The scattering parameter of the parabolic potential in two dimensions, |m| = 1, bounded by its Born series

In the continuum in two dimensions, H = −∇² + g v(r) (ħ = 1, mass ½), with v(r) = 1 − r² for r < 1 and v = 0 beyond. At zero energy and |m| = 1 the radial function R approaches r − a/r. How tightly do N Born terms confine a at g = −11.3 and g = 150, and what changes with |m| = 2?

Bounds are rounded outwards (lower ones down, upper ones up), as is the limit on the eigenvalues x, but coefficients in formulas go to the nearest. Percentages, except shares of μ, come from the printed numbers.

Expand R/r = Σ(−g)ⁿfₙ from the free solution f₀ = 1. Later orders are bounded and solve −fₙ₊₁″ − 3fₙ₊₁′/r = v fₙ with fₙ₊₁′(1) = −2fₙ₊₁(1). Then a = m₀g − m₁g² + m₂g³ − …, with mₙ = fₙ₊₁(1).

v f₀ = 1 − r²
f₁ = 1/8 − r²/8 + r⁴/24
m₀ = 1/24 ≈ 0.04166667
v f₁ = 1/8 − r²/4 + r⁴/6 − r⁶/24
f₂ = 13/1152 − r²/64 + r⁴/96 − r⁶/288 + r⁸/1920
m₁ = 1/320 = 0.003125
v f₂ = 13/1152 − 31r²/1152 + 5r⁴/192 − r⁶/72 + 23r⁸/5760 − r¹⁰/1920
f₃ = 3/3200 − 13r²/9216 + 31r⁴/27648 − 5r⁶/9216 + r⁸/5760 − 23r¹⁰/691200 + r¹²/322560
m₂ = 241/967680 ≈ 0.0002490493
m₃ = 233/11612160, m₄ ≈ 1.620207×10⁻⁶, m₅ ≈ 1.308903×10⁻⁷, m₆ ≈ 1.057524×10⁻⁸

These are moments of a positive measure μ on the eigenvalues x of the Birman–Schwinger kernel K = √v (−∇²)⁻¹ √v, and a = ∫ g dμ/(1 + gx). Here Tr K = 1/8 = 0.125 and Tr K² = 1/144 ≈ 0.0069444, which exceeds each x², so 0 < x < 1/11.9. For g > −11.9, Jensen's inequality for dμ shows that (g/24)/(1 + 3g/40) is below a for repulsion and above it for attraction. For x dμ it gives a ≤ g/24 − (g²/320)/(1 + 241g/3024). For (1 − 11.9x)dμ, whose mean is (m₁ − 11.9m₂)/(m₀ − 11.9m₁) = 223/6192, it gives a ≥ (5547g/707660)/(1 + 223g/6192) + 0.0338282g/(1 + 10g/119). With m₀m₂ − m₁² = 71/116121600, m₀m₃ − m₁m₂ = 23/398131200 and m₁m₃ − m₂² = 127/187280916480, the two-point Gauss rule sharpens the first formula to (g/24 + 83g²/102240)/(1 + 161g/1704 + 635g²/572544). Decimals are shown rounded, while these formulas, the Born sums and the bounds use unrounded ones. The tables use such rules for N moments, fixing nodes at the ends of the range as needed (Radau, Lobatto), and gaps are relative to a as found by direct integration.

At g = −11.3 the sector has no bound state, since 11.3 < 11.9:
N | Born sum | lower | upper | gap
1 | −0.4708 | −9.34 | −0.47 | 178%
2 | −0.8699 | −8.39 | −3.08 | 106%
3 | −1.229 | −7.74 | −4.48 | 65%
4 | −1.556 | −7.01 | −4.964 | 41%
5 | −1.855 | −5.32 | −4.9857 | 6.7%
6 | −2.127 | −5.015 | −4.987287 | 0.56%
7 | −2.376 | −4.98794 | −4.9873206 | 0.012%
Direct integration (uncertified) gives −4.9873219, so the four-term sum misses by 69% and the Gauss rule by 0.47%.

At g = 150 the series diverges, its radius being below m₀/m₁ ≈ 13.33:
N | Born sum | lower | upper | gap
1 | 6.250 | 0.459 | 6.25 | 925%
2 | −64.06 | 0.510 | 1.082 | 91%
3 | 776.5 | 0.556 | 0.823 | 43%
4 | −9382 | 0.610 | 0.764 | 25%
5 | 113700 | 0.613 | 0.6358 | 3.6%
6 | −1377000 | 0.6248 | 0.6343 | 1.5%
7 | 1.669×10⁷ | 0.62501 | 0.62629 | 0.20%
Direct integration (uncertified) gives 0.62592, so the upper bound has 90% of the slack at N = 4. The hard sphere's a ≤ 1 beats the upper bound up to N = 2.

With |m| = 2, R approaches r² − a/r², R/r² = Σ(−g)ⁿfₙ, f₀ = 1 and −fₙ₊₁″ − 5fₙ₊₁′/r = v fₙ with fₙ₊₁′(1) = −4fₙ₊₁(1):
v f₀ = 1 − r²
f₁ = 1/16 − r²/12 + r⁴/32
m₀ = 1/96 ≈ 0.01041667
v f₁ = 1/16 − 7r²/48 + 11r⁴/96 − r⁶/32
f₂ = 23/9216 − r²/192 + 7r⁴/1536 − 11r⁶/5760 + r⁸/3072
m₁ = 1/3840 ≈ 0.0002604167
v f₂ = 23/9216 − 71r²/9216 + 5r⁴/512 − 149r⁶/23040 + 103r⁸/46080 − r¹⁰/3072
f₃ = 311/3686400 − 23r²/110592 + 71r⁴/294912 − r⁶/6144 + 149r⁸/2211840 − 103r¹⁰/6451200 + r¹²/589824
m₂ = 463/61931520 ≈ 7.475999×10⁻⁶
m₃ = 331/1486356480
Now Tr K = 1/16 = 0.0625 and Tr K² = 5/4608 ≈ 0.0010851, so 0 < x < 1/30. For g > −30, (7g/1569)/(1 + 373g/26880) + (299g/50208)/(1 + g/30) ≤ a ≤ g/96 − (g²/3840)/(1 + 463g/16128). At g = −11.3 that is −0.16775 ≤ a ≤ −0.16692, around the integrated −0.1672578, a gap of 0.50% instead of 65%. The Gauss rule (g/96 + 433g²/3444480)/(1 + 133g/3588 + 8063g²/38578176) gives a ≤ −0.1672481. Numerically, the largest x is 1/32.99 instead of 1/12.38, and its share of μ 76% instead of 91%.